Quantum free energy of a cubic–quartic well at T = 1/4

With ħ and Boltzmann's constant 1, H = p²/2 + V on the whole line, and V = x⁴ + x³ + (3/4)x². Bound F = −T ln Z, where Z = tr e^(−H/T).

Bounds are rounded outwards (lower ones down, upper ones up), and the gaps between them come from the printed numbers, unless stated otherwise.

Take a Gaussian state centred at −1/6 with variances 1/4 in x and 1 in p. By Wick, ⟨x⁴⟩ = 149/648, ⟨x³⟩ = −7/54 and ⟨x²⟩ = 5/18, so ⟨H⟩ = 1/2 + 149/648 − 7/54 + 5/24 = 131/162. The variances' product is (n + ½)² = 1/4, and that Bose occupation n gives the entropy S = (n + 1)ln(n + 1) − n ln n = 0. Any state has ⟨H⟩ − TS ≥ F (Gibbs–Bogoliubov), so F ≤ 0.8087.

Oscillator states |n⟩ of frequency 2 about −1/5 have ⟨H⟩ ≈ 0.3750n² + 1.57n + 0.8086, whose lowest values are 0.809, 2.754, 5.449, 8.894, 13.089. By Peierls's inequality their Boltzmann factors sum to at most Z, so all those with n ≤ 39 together give F ≤ 0.8085.

From below, V = (7/6)x² + (1/3)x − 1/9 + P with P = (x² + (1/2)x − 1/3)² ≥ 0. Dropping P lowers every level, and leaves a harmonic well with floor −17/126 at −1/7 and ω² = 7/3. The floor plus T ln(2 sinh(ω/2T)), about −0.13492 + 0.76321, gives F ≥ 0.6282.

Golden–Thompson, tr e^(A+B) ≤ tr e^A e^B, puts F above its classical value: Z ≤ √(T/2π) ∫e^(−V/T). The first factor is 0.19947, and interval arithmetic puts the integral at most 0.95201, so F ≥ 0.4153. Keeping ω²(x + 1/6)²/2 with the kinetic energy, for ω = 5/3, Mehler's kernel gives Z ≤ √(ω/(2π sinh(ω/T))) ∫exp((κ(x + 1/6)² − V)/T) with κ = ω²/2 − Tω tanh(ω/2T) ≈ 0.9733. The first factor is 0.02598, and with κ unrounded the integral is at most 1.9744, so F ≥ 0.7425.

Jensen's inequality for paths about their centroid (Feynman–Hibbs) smears V with variance 1/(12T) = 1/3 into x⁴ + x³ + (11/4)x² + x + 7/12. The same formula then bounds Z from below, with an integral of at least 0.07946, so F ≤ 1.0362. Binding paths to their centroid with frequency ω = 2 (Feynman–Kleinert) cuts the variance to v = (T/ω²)(u coth u − 1) ≈ 0.18767, where u = ω/2T, and adds T ln(sinh u/u) − ω²v/2 ≈ 0.1047. The potential is then about x⁴ + x³ + 1.876x² + 0.5630x + 0.3511. Unrounded, it gives an integral of at least 0.19868, so F ≤ 0.8071.

Another split, picked for its gap in a larger basis, is V = (5/2)x² + x − 1 + P with P = (x² + (1/2)x − 1)². Now keep P, and let Π project on the harmonic well's lowest states. The levels of ΠHΠ bound F from above. Replacing P by the smaller PΠ(ΠPΠ)⁻¹ΠP (Bazley–Fox) bounds it from below, and changes only finitely many harmonic levels, so the rest sum exactly. Gaps are relative to the estimated mean energy above V's minimum, Δ ≈ 0.799.
states | F ≥ | F ≤ | gap/Δ | time
2 | 0.795 | 0.819 | 3.0% | <0.01 s
4 | 0.7961 | 0.8052 | 1.1% | <0.01 s
6 | 0.79742 | 0.79765 | 0.029% | <0.01 s
8 | 0.797491 | 0.797569 | 0.0098% | <0.01 s
12 | 0.7974961 | 0.7974969 | 0.00010% | <0.01 s
With 8 states the first levels lie in [0.7976, 0.7977], [2.6874, 2.6876], [5.09, 5.11], [7.82, 7.86], [10.77, 10.88]. With the first split, 12 states would leave an unrounded gap of 0.0021% of Δ.

These are the bounds on F over a range of temperatures, with each simple method's parameters chosen anew.
T | harmonic: F ≥ | classical: F ≥ | Mehler: F ≥ | 12 states | Gaussian: F ≤ | Peierls: F ≤ | Hibbs: F ≤ | Kleinert: F ≤
1 | 0.384 | 0.467 | 0.610 | [0.644, 0.645] | 0.669 | 0.667 | 0.656 | 0.649
1/2 | 0.604 | 0.525 | 0.746 | [0.786, 0.787] | 0.800 | 0.799 | 0.832 | 0.794
1/4 | 0.628 | 0.415 | 0.742 | [0.797, 0.798] | 0.809 | 0.809 | 1.037 | 0.808
1/8 | 0.631 | 0.287 | 0.720 | [0.797, 0.798] | 0.809 | 0.809 | 2.012 | 0.808
1/16 | 0.631 | 0.185 | 0.698 | [0.797, 0.798] | 0.809 | 0.809 | 6.129 | 0.809